The band edge of a layered potential

(a) A particle on the line has H = −d²/dx² + V (ħ²/2m = 1). V is periodic, and each period has layers of widths w = (1, 1/2, 1) and heights h = (0, 2, 3). Enclose the bottom E₀ of the spectrum.
(b) As in (a), with h = (0, 6, 3).
(c) As in (a), with h = (0, 16, 3).

Bounds are rounded outwards (lower ones down, upper ones up), the free gap is rounded down, and the rank-one test's sum is rounded up. Percentages come from the rounded numbers as printed.

(a) The bottom belongs to a periodic function, and H ≥ V + W′ − W² for any W. The mean of V is μ = (1 + 3)/(5/2) = 8/5, an upper bound. With W′ = μ − V, W passes the interfaces at 0, 8/5, 7/5, 0 plus a constant, so centring it gives E₀ ≥ 8/5 − (4/5)² = 24/25 = 0.96.

On one period −d²/dx² ≥ Δ(1 − |1⟩⟨1|), with Δ ≤ 4π²/(Σw)², the free gap, and |1⟩ the normalized constant. By Cauchy–Schwarz, H ≥ E if E < Δ and Σw/(h + Δ − E) ≤ Σw/Δ. Here 16π²/25 > 25/4 = Δ, and E = 13/10 passes the rank-one test: 20/99 + 10/139 + 20/159 ≤ 0.39975 ≤ 2/5. So E₀ ≥ 13/10 = 1.3.

For an upper bound let g be periodic with mean zero and g″ = V − μ, so that ∫Vg = −∫g′². At depth t in each layer, the first-order correction is
  g = 1/40 + 9t/10 − 4t²/5: ∫g′² = 67/300, ∫g² = 1147/24000
  g = 1/8 − 7t/10 + t²/5: ∫g′² = 109/600, ∫g² = 69/16000
  g = −7/40 − t/2 + 7t²/10: ∫g′² = 61/300, ∫g² = 1027/24000
In all ∫g′² = 73/120, ∫g² = 911/9600 and ∫(V − μ)g² = −89/6000. So 1 + g gives E₀ ≤ 8/5 + (−73/120 − 89/6000)/(5/2 + 911/9600) < 1.3599.

So 1.3000 ≤ E₀ ≤ 1.3599, a gap of 25% of the depth below V's mean (0.241). Numerically (uncertified) E₀ ≈ 1.35888. On the same scale the lower bounds 0.9600 and 1.3000 miss it by 166% and 24%, and the upper bounds 1.6000 and 1.3599 by 100% and 0.42%.

(b) The mean of V is μ = (3 + 3)/(5/2) = 12/5, an upper bound. With W′ = μ − V, W passes the interfaces at 0, 12/5, 3/5, 0 plus a constant, so centring it gives E₀ ≥ 12/5 − (6/5)² = 24/25 = 0.96.

Here 16π²/25 > 25/4 = Δ, and E = 5/3 passes the rank-one test: 12/55 + 6/127 + 12/91 ≤ 0.3973 ≤ 2/5. So E₀ ≥ 5/3 > 1.666.

At depth t in each layer, the first-order correction is
  g = 9/40 + 9t/10 − 6t²/5: ∫g′² = 57/100, ∫g² = 729/8000
  g = −3/40 − 3t/2 + 9t²/5: ∫g′² = 63/200, ∫g² = 789/16000
  g = −3/8 + 3t/10 + 3t²/10: ∫g′² = 39/100, ∫g² = 369/8000
In all ∫g′² = 51/40, ∫g² = 597/3200 and ∫(V − μ)g² = −27/2000. So 1 + g gives E₀ ≤ 12/5 + (−51/40 − 27/2000)/(5/2 + 597/3200) = 82548/42985 < 1.921.

So 1.666 ≤ E₀ ≤ 1.921, a gap of 52% of the depth below V's mean (0.491). Numerically (uncertified) E₀ ≈ 1.9092. On the same scale the lower bounds 0.960 and 1.666 miss it by 193% and 50%, and the upper bounds 2.400 and 1.921 by 100% and 2.4%.

(c) The mean of V is μ = (8 + 3)/(5/2) = 22/5, an upper bound. With W′ = μ − V, W passes the interfaces at 0, 22/5, −7/5, 0 plus a constant, so centring it gives E₀ ≥ 22/5 − (29/10)² = −401/100 = −4.01, no better than min V.

Here 16π²/25 > 25/4 = Δ, and E = 2 passes the rank-one test: 4/17 + 2/81 + 4/29 ≤ 0.398 ≤ 2/5. So E₀ ≥ 2.

At depth t in each layer, the first-order correction is
  g = 29/40 + 9t/10 − 11t²/5: ∫g′² = 991/300, ∫g² = 8707/24000
  g = −23/40 − 7t/2 + 29t²/5: ∫g′² = 949/600, ∫g² = 7629/16000
  g = −7/8 + 23t/10 − 7t²/10: ∫g′² = 817/300, ∫g² = 5227/24000
In all ∫g′² = 913/120, ∫g² = 10151/9600 and ∫(V − μ)g² = 21779/6000. So 1 + (1/2)g gives E₀ ≤ 22/5 + (−913/160 + 21779/24000)/(5/2 + 10151/38400) < 2.67.

So 2.00 ≤ E₀ ≤ 2.67, a gap of 36% of the depth below V's mean (1.86). Numerically (uncertified) E₀ ≈ 2.545. On the same scale the lower bounds −4.01 and 2.00 miss it by 352% and 29%, and the upper bounds 4.40 and 2.67 by 100% and 6.7%.